The curvature of the energy in N for hard-core bosons on two triangles that share a side

The bonds ⟨ij⟩ are 1–2, 1–3, 2–3, 2–4, 3–4. N bosons, at most one to a site, have H = Σ [V nᵢnⱼ − t(bᵢ†bⱼ + bⱼ†bᵢ)]. With E(N) the lowest eigenvalue, is G = E(N + 1) + E(N − 1) − 2E(N) positive?
  (a) N = 2; t = 2; V = −1
  (b) N = 2; t = 3 on 2–3 and 2 elsewhere; V = 3 on 2–3 and 4 elsewhere
  (c) N = 2; t = 1; V = 1

Bounds are rounded outwards (lower ones down, upper ones up). Percentages come from the rounded numbers as printed.

(a) Take N = 1. No off-diagonal element is positive, so by Perron–Frobenius some ground state is nonnegative and has every symmetry. Up to the site permutations (1 4) and (2 3), the amplitudes (with their weights) are ψ₁ on 1000 (2), ψ₂ on 0100 (2). The weight w counts the configurations that share an amplitude. H is symmetric for the squared norm Σ wψ², and ⟨H⟩ = Σ wψ(Hψ)/Σ wψ². On the amplitudes, H acts as
  (Hψ)₁ = −4ψ₂
  (Hψ)₂ = −4ψ₁ − 2ψ₂
For any positive ψ, the lowest level is a weighted average of the entry-by-entry ratios Hψ/ψ, as the overlap of ψ with that nonnegative ground state shows. So the least ratio is a lower bound (Barta), while ⟨H⟩ is an upper bound. ψ = (25, 32) gives Hψ = (−128, −164), with ratios −5.12, −5.125. The least gives E(1) ≥ −41/8 = −5.125, and ⟨H⟩ = (−6400 − 10496)/(1250 + 2048) = −8448/1649 ≤ −5.1231.

Take N = 2. The amplitudes (with their weights) are ψ₁ on 1100 (4), ψ₂ on 1001 (1), ψ₃ on 0110 (1). Now
  (Hψ)₁ = −3ψ₁ − 2ψ₂ − 2ψ₃
  (Hψ)₂ = −8ψ₁
  (Hψ)₃ = −8ψ₁ − ψ₃
ψ = (32, 34, 39) gives Hψ = (−242, −256, −295), with ratios of about −7.56, −7.53, −7.56. The least gives E(2) ≥ −295/39 ≥ −7.5642, and ⟨H⟩ = (−30976 − 8704 − 11505)/(4096 + 1156 + 1521) ≤ −7.5572.

Take N = 3. The amplitudes (with their weights) are ψ₁ on 1110 (2), ψ₂ on 1101 (2). Now
  (Hψ)₁ = −3ψ₁ − 4ψ₂
  (Hψ)₂ = −4ψ₁ − 4ψ₂
ψ = (15, 17) gives Hψ = (−113, −128), with ratios of about −7.53, −7.53. The least gives E(3) ≥ −113/15 ≥ −7.5334, and ⟨H⟩ = (−3390 − 4352)/(450 + 578) = −3871/514 ≤ −7.5311.

Hence G ≥ −7.5334 − 5.125 − 2·(−7.5572) = 2.456 and G ≤ −7.5311 − 5.1231 − 2·(−7.5642) = 2.4742, a range of 0.74% of the uncertified numerical value 2.460. So G > 0, and at any chemical potential μ strictly between −2.4322 and 0.0238, E − μN is lower at N = 2 than at 1 or 3.

(b) Take N = 1. Up to the site permutations (1 4) and (2 3), the amplitudes (with their weights) are ψ₁ on 1000 (2), ψ₂ on 0100 (2). Now
  (Hψ)₁ = −4ψ₂
  (Hψ)₂ = −4ψ₁ − 3ψ₂
ψ = (9, 13) gives Hψ = (−52, −75), with ratios of about −5.78, −5.77. The least gives E(1) ≥ −52/9 ≥ −5.7778, and ⟨H⟩ = (−936 − 1950)/(162 + 338) = −5.772.

Take N = 2. The amplitudes (with their weights) are ψ₁ on 1100 (4), ψ₂ on 1001 (1), ψ₃ on 0110 (1). Now
  (Hψ)₁ = ψ₁ − 2ψ₂ − 2ψ₃
  (Hψ)₂ = −8ψ₁
  (Hψ)₃ = −8ψ₁ + 3ψ₃
ψ = (19, 33, 20) gives Hψ = (−87, −152, −92), with ratios of about −4.58, −4.61, −4.6. The least gives E(2) ≥ −152/33 ≥ −4.6061, and ⟨H⟩ = (−6612 − 5016 − 1840)/(1444 + 1089 + 400) = −1924/419 ≤ −4.5918.

Take N = 3. The amplitudes (with their weights) are ψ₁ on 1110 (2), ψ₂ on 1101 (2). Now
  (Hψ)₁ = 11ψ₁ − 4ψ₂
  (Hψ)₂ = −4ψ₁ + 5ψ₂
ψ = (1, 2) gives Hψ = (3, 6), and the ratios are all equal, so E(3) = 3.

Hence G ≥ 3 − 5.7778 − 2·(−4.5918) = 6.4058 and G ≤ 3 − 5.772 − 2·(−4.6061) = 6.4402, a range of 0.54% of the numerical value 6.412. So G > 0, and at any chemical potential μ strictly between 1.186 and 7.5918, E − μN is lower at N = 2 than at 1 or 3.

(c) Take N = 1. Up to the site permutations (1 4) and (2 3), the amplitudes (with their weights) are ψ₁ on 1000 (2), ψ₂ on 0100 (2). Now
  (Hψ)₁ = −2ψ₂
  (Hψ)₂ = −2ψ₁ − ψ₂
ψ = (25, 32) gives Hψ = (−64, −82), with ratios of about −2.56, −2.56. The least gives E(1) ≥ −41/16 = −2.5625, and ⟨H⟩ = (−3200 − 5248)/(1250 + 2048) = −4224/1649 ≤ −2.5615.

Take N = 2. The amplitudes (with their weights) are ψ₁ on 1100 (4), ψ₂ on 1001 (1), ψ₃ on 0110 (1). Now
  (Hψ)₁ = −ψ₂ − ψ₃
  (Hψ)₂ = −4ψ₁
  (Hψ)₃ = −4ψ₁ + ψ₃
ψ = (19, 29, 21) gives Hψ = (−50, −76, −55), with ratios of about −2.63, −2.62, −2.62. The least gives E(2) ≥ −50/19 ≥ −2.6316, and ⟨H⟩ = (−3800 − 2204 − 1155)/(1444 + 841 + 441) = −7159/2726 ≤ −2.6261.

Take N = 3. The amplitudes (with their weights) are ψ₁ on 1110 (2), ψ₂ on 1101 (2). Now
  (Hψ)₁ = 3ψ₁ − 2ψ₂
  (Hψ)₂ = −2ψ₁ + ψ₂
ψ = (13, 21) gives Hψ = (−3, −5), with ratios of about −0.23, −0.24. The least gives E(3) ≥ −5/21 ≥ −0.2381, and ⟨H⟩ = (−78 − 210)/(338 + 882) = −72/305 ≤ −0.2360.

Hence G ≥ −0.2381 − 2.5625 − 2·(−2.6261) = 2.4516 and G ≤ −0.236 − 2.5615 − 2·(−2.6316) = 2.4657, a range of 0.57% of the numerical value 2.455. So G > 0, and at any chemical potential μ strictly between −0.0636 and 2.388, E − μN is lower at N = 2 than at 1 or 3.